Casimir inequalities for the spin-(5/2, 3/2) Heisenberg dimerized J₁–J₂ chain

Each cell n ∈ ℤ has spins aₙ and bₙ of lengths 5/2 and 3/2 (ħ = 1), and

H = Σₙ [2 aₙ·bₙ + 4 bₙ·aₙ₊₁ + 3 (aₙ·aₙ₊₁ + bₙ·bₙ₊₁)].

Bound the ground-state energy per cell, e, in exact rationals by adding angular momenta.

Bounds and percentage ranges are rounded outwards (lower ends down, upper ends up), but a fraction's decimal after ≈ is rounded to the nearest. The gap and percentages come from the printed bounds.

Averaged over n, let x = ⟨aₙ·bₙ⟩, y = ⟨bₙ·aₙ₊₁⟩, z = ⟨aₙ·aₙ₊₁⟩ and u = ⟨bₙ·bₙ₊₁⟩, so that e = 2x + 4y + 3z + 3u. A block here is two groups of spins, with one coupling inside each and one between them. The pairs in a group of total length A add up to [A(A + 1) − Σs(s + 1)]/2, and groups of lengths A ≥ B have a scalar product in [−B(A + 1), AB]. A block's lowest level is a linear inequality on the means, and a linear program combines these.

Single bonds give x ≥ −21/4, y ≥ −21/4, z ≥ −35/4 and u ≥ −15/4, so e ≥ −21/2 − 21 − 105/4 − 45/4 = −69.

Blocks of three spins:
- With a₁ + b₁ of length 1, 2, 3 or 4, 8 a₂·(a₁ + b₁) + 5 a₁·b₁ is at least −28 − 105/4 = −217/4, −56 − 65/4 = −289/4, −80 − 5/4 = −325/4 or −100 + 75/4 = −325/4, so 5x + 8y + 8z ≥ −325/4 (the last optimum had −553/4).
- With a₂ + b₂ of length 1, 2, 3 or 4, 8 b₁·(a₂ + b₂) + 3 a₂·b₂ is at least −20 − 63/4 = −143/4, −36 − 39/4 = −183/4, −48 − 3/4 = −195/4 or −60 + 45/4 = −195/4, so 3x + 8y + 8u ≥ −195/4 (was −351/4).
- a₂·(a₁ + a₃) ≥ −5/2×(5 + 1), so z ≥ −15/2 (was −35/4).
- b₂·(b₁ + b₃) ≥ −3/2×(3 + 1), so u ≥ −3 (was −15/4).
Then e = (1/4)(5x + 8y + 8z) + (1/4)(3x + 8y + 8u) + z + u ≥ −325/16 − 195/16 − 15/2 − 3 = −43. An optimal point is x = 7/4, y = −15/4, z = −15/2, u = −3.

Blocks of four spins:
- With a₂ + b₂ of length 1, 2, 3 or 4, 4 (b₁ + a₃)·(a₂ + b₂) + 5 a₂·b₂ is at least −20 − 105/4 = −185/4, −40 − 65/4 = −225/4, −60 − 5/4 = −245/4 or −80 + 75/4 = −245/4, so 5x + 8y + 4z + 4u ≥ −245/4 (was −253/4).
- a₂·(a₁ + b₁ + a₃) ≥ −5/2×(13/2 + 1), so y + 2z ≥ −75/4.
- b₂·(b₁ + a₃ + b₃) ≥ −3/2×(11/2 + 1), so y + 2u ≥ −39/4.
Then e = (2/5)(5x + 8y + 4z + 4u) + (1/10)(y + 2z) + (7/10)(y + 2u) + (6/5)z ≥ −49/2 − 15/8 − 273/40 − 9 = −211/5 = −42.2. An optimal point is x = 43/20, y = −15/4, z = −15/2, u = −3. Such blocks of five or six gain nothing in x, y, z and u alone.

Bring in the uncoupled p = ⟨bₙ·aₙ₊₂⟩ and q = ⟨aₙ·aₙ₊₂⟩, which must cancel in the end:
- With b₁ + a₂ + a₃ of length ½, 3/2, 5/2, 7/2, 9/2, 11/2 or 13/2, 5 b₂·(b₁ + a₂ + a₃) + 3 (b₁·a₂ + b₁·a₃ + a₂·a₃) is at least −37, −45, −45, −42, −36, −27 or −15, so 5x + 8y + 3z + 5u + 3p ≥ −45.
- With a₁ + b₁ + a₃ of length ½, 3/2, 5/2, 7/2, 9/2, 11/2 or 13/2, 13 a₂·(a₁ + b₁ + a₃) + 5 (a₁·b₁ + a₁·a₃ + b₁·a₃) is at least −74, −112, −145, −160, −170, −175 or −175, so 5x + 13y + 26z + 5p + 5q ≥ −175.
- With a₁ + b₁ of length 1, 2, 3 or 4, −8 a₃·(a₁ + b₁) + 5 a₁·b₁ is at least −20 − 105/4 = −185/4, −40 − 65/4 = −225/4, −60 − 5/4 = −245/4 or −80 + 75/4 = −245/4, so 5x − 8p − 8q ≥ −245/4.
- b₁·a₃ ≤ 3/2×5/2, so p ≤ 15/4.
Then e = (17/65)(5x + 8y + 3z + 5u + 3p) + (72/845)(5x + 13y + 26z + 5p + 5q) + (9/169)(5x − 8p − 8q) + (4/5)(y + 2u) + (6/65)u − (51/65)p ≥ −153/13 − 2520/169 − 2205/676 − 39/5 − 18/65 − 153/52 = −1065/26 ≈ −40.9615. An optimal point is x = 99/52, y = −15/4, z = −90/13, u = −3, p = 15/4, q = 265/52.

Bring in the uncoupled r = ⟨aₙ·bₙ₊₁⟩, which must cancel in the end:
- With a₁ + b₁ + b₂ + a₃ of length 0, 1, 2, 3, 4, 5, 6, 7 or 8, 2 a₂·(a₁ + b₁ + b₂ + a₃) + a₁·b₁ + a₁·b₂ + a₁·a₃ + b₁·b₂ + b₁·a₃ + b₂·a₃ is at least −25/2, −37/2, −47/2, −53/2, −55/2, −55/2, −53/2, −49/2 or −43/2, so 3x + 3y + 4z + u + p + q + r ≥ −55/2.
- With a₁ + b₁ + b₂ + a₃ of length 0, 1, 2, 3, 4, 5, 6, 7 or 8, 12 a₂·(a₁ + b₁ + b₂ + a₃) + 5 (a₁·b₁ + a₁·b₂ + a₁·a₃ + b₁·b₂ + b₁·a₃ + b₂·a₃) is at least −125/2, −199/2, −263/2, −305/2, −325/2, −335/2, −335/2, −325/2 or −305/2, so 17x + 17y + 24z + 5u + 5p + 5q + 5r ≥ −335/2.
- With b₂ + a₃ of length 1, 2, 3 or 4, −4 a₁·(b₂ + a₃) + 5 b₂·a₃ is at least −10 − 105/4 = −145/4, −20 − 65/4 = −145/4, −30 − 5/4 = −125/4 or −40 + 75/4 = −85/4, so 5y − 4q − 4r ≥ −145/4.
Then e = (13/84)(3x + 3y + 4z + u + p + q + r) + (1/12)(17x + 17y + 24z + 5u + 5p + 5q + 5r) + (4/273)(5x + 13y + 26z + 5p + 5q) + (5/546)(5x − 8p − 8q) + (17/14)(y + 2u) + (1/7)(5y − 4q − 4r) − (4/7)p ≥ −715/168 − 335/24 − 100/39 − 175/312 − 663/56 − 145/28 − 15/7 = −81/2 = −40.5. An optimal point is x = 15/4, y = −21/4, z = −27/4, u = −9/4, p = 15/4, q = 25/4, r = −15/4.

All two-group blocks of up to six among seven consecutive spins (ordered a₁, b₁, a₂, …), with 12 unknowns, stay at −81/2. The uncoupled p, q and r were picked with hindsight, by trying subsets of the means in this program's certificate.

From above, take products of blocks in which two groups at full length are coupled to their least total spin. The projection theorem gives the moments, and a bond between blocks has their product. Periods of 1, 2, 3 and 4 cells were searched.
- Single spins, repeated every two cells: point a₁, b₁ up and a₂, b₂ down. Then x = 15/4, y = −15/4, z = −25/4 and u = −9/4, so e ≤ −33.
- Pairs: nothing lower was found.
- Up to four spins, repeated every four cells: couple a₁ + b₁ + a₃ (spin 13/2) with a₂ to total spin 4, pointing up, so that, for example, ⟨b₁·a₂⟩ = −225/52, ⟨a₁·a₂⟩ = −375/52, ⟨bᶻ₁⟩ = 18/13, ⟨aᶻ₁⟩ = 30/13 and ⟨aᶻ₂⟩ = −2; couple b₂ + a₄ + b₄ (spin 11/2) with b₃ to total spin 4, pointing down, so that, for example, ⟨b₃·a₄⟩ = −195/44, ⟨b₂·b₃⟩ = −117/44, ⟨aᶻ₄⟩ = −26/11, ⟨bᶻ₂⟩ = −78/55 and ⟨bᶻ₃⟩ = 6/5. Then x = (2×15/4 + 156/55 + 36/13)/4 = 18741/5720, y = (−225/52 − 2×36/11 − 195/44)/4 = −4377/1144, z = (−2×375/52 − 2×60/11)/4 = −7245/1144 and u = (−2×108/55 − 2×117/44)/4 = −1017/440, so e ≤ −4509/130 ≈ −34.6846.

Numerically, weighted clusters of 6 spins certify e ≥ −39.610 (0.3 s for the best cluster tried), and a matrix-product state of bond dimension 32 certifies e ≤ −38.509 (1 s). The gap between the rational bounds −81/2 and −4509/130 is 5.82, about 15% of |e| ≈ 38.509. By the numerical bounds, the rational lower bound's own error is 15 to 35% of that gap.

The matrix-product state has x = 3.349, y = −4.443, z = −6.705, u = −2.440, p = 3.575, q = 5.138 and r = −2.722 (uncertified). Its excess over −81/2, which includes its own error, is the sum of each inequality's slack times its multiplier:

inequality | slack | multiplier | product
3x + 3y + 4z + u + p + q + r ≥ −55/2 | 0.949 | 13/84 | 0.147
17x + 17y + 24z + 5u + 5p + 5q + 5r ≥ −335/2 | 5.737 | 1/12 | 0.478
5x + 13y + 26z + 5p + 5q ≥ −175 | 3.221 | 4/273 | 0.047
5x − 8p − 8q ≥ −245/4 | 8.291 | 5/546 | 0.076
y + 2u ≥ −39/4 | 0.427 | 17/14 | 0.519
5y − 4q − 4r ≥ −145/4 | 4.371 | 1/7 | 0.624
p ≤ 15/4 | 0.175 | 4/7 | 0.100

These products, from the rounded means, add up to 1.991.